Heat-bath dynamics of the Blume–Emery–Griffiths chain

Each site of an infinite chain has a spin +, 0 or −. There may be no bond +− or −+. A configuration's weight has a factor 4 for each bond ++ or −−, 4 for each spin 0 and 2 for each spin +. At rate 1 each site is redrawn given all the others. Bound the generator's gap Δ in equilibrium.

All bounds are rounded outwards (lower ones down, upper ones up). The percentage width comes from the printed bounds.

Minus the generator is H = Σhᵢ, with projectors hᵢ = 1 − (conditional average over site i). In each context, with a dot for that site, the odds of +:0:− are
8:1:0 in +·+
2:1:0 in +·0 0·+
2:4:1 in 0·0
0:1:1 in 0·− −·0
0:1:4 in −·−
Elsewhere its value is forced.
The moves connect all fillings of 2 or more sites, so only constants are invariant.

Path coupling gives Δ ≥ κ if a one-site difference between two copies always heals faster, by κ, than it spreads. The same update rule extends to forbidden configurations, so the copies may pass through those. The difference heals at rate 1, and spreads at the total variation by which it shifts a neighbour's law. When the site beyond is +, 0, −, that is:
difference | either side | worst total
+/0 | 2/9, 8/21, 1/2 | 1
+/− | 8/9, 2/3, 4/5 | 16/9
0/− | 2/3, 5/14, 3/10 | 4/3
So κ = 1 − 16/9 = −7/9, which fails.

On 2 free sites (in parentheses) between fixed ones, the slowest blocks of H are
+(++,+0,0+,00,0−)0 (and 1 more with this spectrum): [[28,−21,−7,0,0], [−42,63,0,−21,0], [−56,0,101,−36,−9], [0,−42,−18,69,−9], [0,0,−18,−36,54]]/63, characteristic polynomial x(x − 1)(x − 2)(189x² − 378x + 155), eigenvalues 0, (63 − √714)/63, 1, (63 + √714)/63, 2
+(+0,00,0−)− (and 1 more with this spectrum): [[2,−2,0], [−4,7,−3], [0,−3,3]]/6, characteristic polynomial x(3x² − 6x + 2), eigenvalues 0, (3 − √3)/3, (3 + √3)/3
0(++,+0,0+,00,0−,−0,−−)0: [[28,−14,−14,0,0,0,0], [−28,58,0,−24,0,−6,0], [−28,0,58,−24,−6,0,0], [0,−12,−12,36,−6,−6,0], [0,0,−12,−24,57,0,−21], [0,−12,0,−24,0,57,−21], [0,0,0,0,−21,−21,42]]/42, eigenvalues 0, 3/7, 5/6, 7/6, 11/7, …
0(+0,00,0−,−0,−−)− (and 1 more with this spectrum): [[50,−40,0,−10,0], [−20,65,−35,−10,0], [0,−35,70,0,−35], [−20,−40,0,116,−56], [0,0,−35,−14,49]]/70, eigenvalues 0, 1/2, 1, 3/2, 2

A short certificate, checked exactly, is M = 0.15{h₁,h₂} + 0.7{h₂,h₃} + 0.15{h₃,h₄} + 0.5{h₁,h₃} + 0.5{h₂,h₄} + {h₁,h₄} + ΣᵢΣ_P aᵢ(P) Pᵢ ≥ 0, where h = ΣP, with one projector P for each context:
context | a₁, a₂, a₃, a₄ | 1 − Σa
+·+ | 0.05, 0.4, 0.4, 0.11 | 0.04
+·0, 0·+ | 0.05, 0.45, 0.43, 0.03 | 0.04
0·0 | 0.12, 0.35, 0.36, 0.13 | 0.04
0·− | 0, 0.3, 0.54, 0.12 | 0.04
−·0 | 0.15, 0.55, 0.3, −0.04 | 0.04
−·− | −0.06, 0.54, 0.54, −0.06 | 0.04
The anticommutators have total weight 1 at each distance up to 3, as in H², and farther terms commute and have products ≥ 0. So the translates of M add up to at most H² − 0.04H, and Δ ≥ 0.04.

The transfer matrix on +, 0, − is [[8,4,0], [2,4,1], [0,4,4]]. From x³ − 16x² + 68x − 64 = 0 its top eigenvalue is 9.627, with left vector (1, 0.8136, 0.1446) and right (1, 0.4068, 0.2892). Unrounded, these give P(++) = 0.605, P(+0) = 0.123, P(0+) = 0.123, P(00) = 0.100, P(0−) = 0.018, P(−0) = 0.018, P(−−) = 0.013.

Upper bounds. A test function Σₓe^(ikx)uₓ gives Δ ≤ f/S, its Dirichlet form over its variance, per site. Below, [w] is 1 where the string w occurs and 0 elsewhere. For u = spin at k = 0, f sums probability × rate × |change|² over one direction of each move that contributes: +(0→+)+ 0.0629 × 8/9 × 1; +(0→+)0 0.0512 × 2/3 × 1; 0(0→+)+ 0.0512 × 2/3 × 1; 0(0→+)0 0.0416 × 2/7 × 1; 0(−→+)0 0.0104 × 2/7 × 4; 0(−→0)0 0.0104 × 4/7 × 1; 0(−→0)− 0.00740 × 1/2 × 1; −(−→0)0 0.00740 × 1/2 × 1; −(−→0)− 0.00526 × 1/5 × 1. S is the Fourier sum of the covariances at all distances, and both come from unrounded values. The best few distinct bounds from each length of string, with k the best multiple of π/2 or π/3 for each u:
u | mean | covariance at distance 0, 1, … | k | S | f | Δ ≤
spin | 0.698 | 0.272, 0.131, 0.0671 | 0 | 0.8149 | 0.1623 | 0.200
[+] | 0.728 | 0.198, 0.0747, 0.0353 | 0 | 0.493 | 0.139 | 0.282
[−] | 0.0305 | 0.0295, 0.0117, 0.00564 | 0 | 0.0764 | 0.0174 | 0.228
[+] − [0] | 0.487 | 0.732, 0.222, 0.0943 | 0 | 1.558 | 0.5613 | 0.361
[++] | 0.605 | 0.239, 0.137, 0.0516 | 0 | 0.716 | 0.292 | 0.408
[−−] | 0.0127 | 0.0125, 0.00510, 0.00202 | 0 | 0.0308 | 0.0116 | 0.377
[+++] | 0.503 | 0.250, 0.165, 0.0943 | 0 | 0.9094 | 0.4684 | 0.516
[−−−] | 0.00526 | 0.00523, 0.00216, 0.000880 | 0 | 0.0127 | 0.00711 | 0.560
Optimizing u on 2, 3, 4, 5, 6 sites (4, 10, 24, 58, 140 parameters, 0.1 s) gives Δ ≤ 0.160, 0.149, 0.145, 0.143, 0.143 at k = 0.

Lower bounds. Let εₘ be the least nonzero level of m consecutive terms with the worst fixed boundary. Terms more than 1 apart commute, so their products are ≥ 0, and ‖h‖ ≤ 1. Squaring the block and adding its translates, as Knabe did, then gives Δ ≥ (mεₘ − 1)/(m − 1), which no length below makes positive. Gosset and Mozgunov's weights j(m + 1 − j) on the terms give (28/27)(ε₆ − 3/28) at m = 6. More flexibly, a semidefinite program makes Σᵢⱼhᵢhⱼ/(m − |i − j|) − γΣhᵢ/m + Y⊗1 − 1⊗Y ≥ 0 on the block, where Y acts on the excited states of m − 1 terms, within each class of strings that they connect. Over all translates Y cancels and only distant products are missing, so H² ≥ γH and Δ ≥ γ.
m | largest matrix | εₘ ≥ | that boundary | Gosset–Mozgunov | unknowns in Y | γ | seconds
2 | 7 | 0.4226 | +…− | none | 9 | fails (≈ −0.14) | 0.03
3 | 17 | 0.2676 | 0…0 | none | 79 | 0.0242 | 0.07
4 | 41 | 0.1974 | 0…− | none | 528 | 0.0792 | 0.2
5 | 99 | 0.1610 | 0…− | 0.0198 | 3244 | 0.104 | 8
6 | 239 | 0.1381 | −…− | 0.0321 | – | not run | 0.2

What mattered at m = 4. Each version of that inequality is limited by a worst block state (uncertified), whose products at distance 0, 1, … add up to about the best γ, in units of its energy. With Y = 0 it has 14, 36, 36, 14% of its energy on successive terms (averaged over degenerate states), whereas Y forces equal shares.
version | % of its energy in the leading contexts | products by distance | γ
Y = 0 | 0·0: 39, 0·−: 15, −·0: 15, +·0: 11, the rest: 20 | 1.000, −1.077, 0.013, 0.001 | none
no products beyond distance 1 | 0·0: 47.9, 0·−: 12.5, −·0: 12.5, +·0: 10.1, the rest: 17.0 | 1.000, −1.007 | none
full | 0·0: 37.1, 0·−: 14.4, −·0: 14.4, +·0: 12.0, the rest: 22.1 | 1.0000, −0.9489, 0.0194, 0.0088 | 0.0792

So 0.104 ≤ Δ ≤ 0.143, a width of 27% of the upper bound.